Certified correlations of the spin-1 Heisenberg comb with two-spin teeth

Each cell n ∈ ℤ has spins aₙ, bₙ and cₙ of length 1 (ħ = 1), and

H = Σₙ [aₙ·aₙ₊₁ + 0.75 aₙ·bₙ + 2 bₙ·cₙ].

Bound the mean of O = bₙ·cₙ, averaged over n, in every ground state, and then other correlations.

Bounds are rounded outwards (lower ones down, upper ones up). Widths come from the printed bounds.

The spectrum of O runs from −2 to 1. A matrix-product state of bond dimension χ = 48 has energy at most U = −5.6507 per cell. A ground state of H is a trial state for H + tΣₙO, so if that operator's energy is at least L(t), then t⟨O⟩ ≥ L(t) − U.

For t = −2, that operator is the sum of the translates of

K = a₁·a₂ + 0.75 a₁·b₁.

The cluster also holds c₁, which this operator leaves free but the sectors count. For total spin 0, with a₁ + b₁ of length 0, 1 or 2, the matrix is [[−3/2, 2√3/3, 0], [2√3/3, −5/4, √15/6], [0, √15/6, −3/4]]. The lowest sectors of K begin at −2.64002 for total spin 0, −2.64002 for 1 and −2.64002 for 2. The lowest is a root of 32λ³ + 112λ² + 70λ − 7. So ⟨O⟩ ≤ (−2.641 + 5.6507)/(−2) ≤ −1.504.

Averaged over translations, any state's density matrix on the consecutive sites a₁, b₁, c₁, a₂, b₂, c₂, a₃ (written a₁…a₃) has equal marginals on its first and last four spins. Minimizing the energy over all such matrices, at round values of t picked with hindsight from the optimization below, gives:

t | L(t) | ⟨O⟩
−2 | −2.351 | ≤ −1.649
−1 | −3.904 | ≤ −1.746
−0.5 | −4.821 | ≤ −1.659
2 | −9.657 | ≥ −2.004
5 | −15.597 | ≥ −1.990
10 | −25.559 | ≥ −1.991

With t optimized for each side, and shown rounded, the interval closes as follows. Each row rests on separate certificates, which are not printed. At infinite t, H drops out, which leaves a bound on O alone, such as an end of its spectrum. Widths are fractions of the operator's spectral range.

best cluster tried of each length, by L(0) | L(0) | best t (lower, upper) | ⟨O⟩ | width | time
a₁…a₂ | −6.263 | ∞, −2.0 | −2 to −1.505 | 17% | 0.08 s
a₁…b₂ | −6.201 | ∞, −1.774 | −2 to −1.549 | 15% | 0.2 s
a₁…c₂ | −6.201 | ∞, −1.774 | −2 to −1.549 | 15% | 0.3 s
a₁…a₃ | −5.766 | 5.5, −1.2 | −1.990 to −1.752 | 7.9% | 1 s

Without any U, a₁…a₃ allows −2 to 1; with U = −3.74999 (χ = 1), −2 to −0.707; with U = −4.94 (χ = 2), −2 to −1.324; with U = −5.405 (χ = 4), −2 to −1.583; with U = −5.616 (χ = 8), −1.995 to −1.724.

The same method bounds other means. The last two columns, from the density matrix that gives L(0) and from the trial state, are uncertified.

operator | spectral range | proved on a₁…a₃ | width | at L(0) | trial state
aₙ·aₙ₊₁ | 3 | −1.495 to −1.268 | 7.6% | −1.428 | −1.321
aₙ·bₙ | 3 | −1.095 to −0.243 | 28% | −0.696 | −0.663
bₙ·cₙ | 3 | −1.990 to −1.752 | 7.9% | −1.908 | −1.917
(aₙ·bₙ)² | 3 | 1.403 to 2.157 | 25% | 1.750 | 1.727
(bₙ·cₙ)² | 3 | 3.270 to 3.968 | 23% | 3.726 | 3.751
cₙ·aₙ₊₁ | 3 | −0.916 to −0.079 | 28% | −0.518 | −0.479
(cₙ·aₙ₊₁)² | 3 | 1.307 to 1.988 | 23% | 1.622 | 1.593
aₙ·cₙ | 3 | 0.232 to 0.871 | 21% | 0.610 | 0.585
bₙ·aₙ₊₁ | 3 | 0.080 to 0.781 | 23% | 0.483 | 0.443

These averages over n have consequences. The spins aₙ and aₙ₊₁ are entangled for at least some n, as −1.268 < −1, the limit for separable states. The spins bₙ and cₙ are entangled for at least some n, as −1.752 < −1.